Energy bounds for the spin-½ transverse-field Ising chain with bonds from the substitution A → AB, B → BBBA

An infinite chain has spins Sₙ of length ½ (ħ = 1). A bond of type A adds −SˣₙSˣₙ₊₁ to H, and one of type B adds −0.5 SˣₙSˣₙ₊₁. Each site adds −0.5 Sᶻₙ. The letters are those of the infinite word that A → AB, B → BBBA generates. Bound the ground-state energy per site, e.

Bounds are rounded outwards (lower ones down, upper ones up). Gaps come from the printed bounds.

The word begins ABBBBABBBABBBABBBAABBBBA. The letter counts transform by [[1, 1], [1, 3]], with leading eigenvalue 2 + √2, so A and B have frequencies (2 − √2)/2 and √2/2. Counting longer words in the substituted ones gives theirs likewise. Share each term equally among the windows of three spins that hold it. H is the sum of the windows' operators, so e is at least the mean of their lowest levels.

bonds | frequency | operator | lowest level
AA | (8 − 5√2)/14 | −0.5 Sˣ₁Sˣ₂ − 0.5 Sˣ₂Sˣ₃ − (1/6) Sᶻ₁ − (1/6) Sᶻ₂ − (1/6) Sᶻ₃ | −0.3395
AB | (3 − √2)/7 | −0.5 Sˣ₁Sˣ₂ − 0.25 Sˣ₂Sˣ₃ − (1/6) Sᶻ₁ − (1/6) Sᶻ₂ − (1/6) Sᶻ₃ | −0.3051
BA | (3 − √2)/7 | −0.25 Sˣ₁Sˣ₂ − 0.5 Sˣ₂Sˣ₃ − (1/6) Sᶻ₁ − (1/6) Sᶻ₂ − (1/6) Sᶻ₃ | −0.3051
BB | (−6 + 9√2)/14 | −0.25 Sˣ₁Sˣ₂ − 0.25 Sˣ₂Sˣ₃ − (1/6) Sᶻ₁ − (1/6) Sᶻ₂ − (1/6) Sᶻ₃ | −0.2733

So e ≥ −0.2922.

From above, cut the chain into blocks in symmetrized ground states, so that cut bonds average to zero. For example, open blocks have ground energies −0.559 for A, −0.515 for B, −1.141 for AAB, −1.137 for ABA, −1.092 for ABB, −1.093 for BAB and −1.047 for BBB. Optimized cuts give e ≤ −0.267 for blocks of up to 2 spins, −0.2749 for 4, −0.2765 for 6, −0.2774 for 8, −0.2779 for 10, −0.2781 for 12 and −0.2784 for 14. With up to six, the main blocks are ABBBA (22% of the spins), BBAAB (16%) and BBABB (12%). After 5 substitutions A and B become blocks of 232 and 560 spins that tile the chain with the frequencies of A and B. On them, matrix-product states of bond dimension 16 have energies of at most −64.866 and −156.556, so the mean energy over the mean length gives e ≤ −0.27956.

In the optimized lower bounds below, each window may pass to the next any operator on their common spins, which can beat the shares printed above. A gap is the distance to −0.27956, as a fraction of |e| ≈ 0.27956.

spins | words | equal shares | gap | optimized | gap | time
3 | 4 | −0.2922 | 4.5% | −0.2863 | 2.4% | 0.1 s
4 | 7 | −0.2885 | 3.2% | −0.28211 | 0.91% | 0.4 s
5 | 10 | −0.2865 | 2.5% | −0.2807 | 0.41% | 0.8 s
6 | 13 | −0.2852 | 2.0% | −0.28007 | 0.18% | 7 s

Hence −0.28007 ≤ e ≤ −0.27956. The lower bound comes from the optimized windows of six spins in this table, by a separate certificate that is not printed.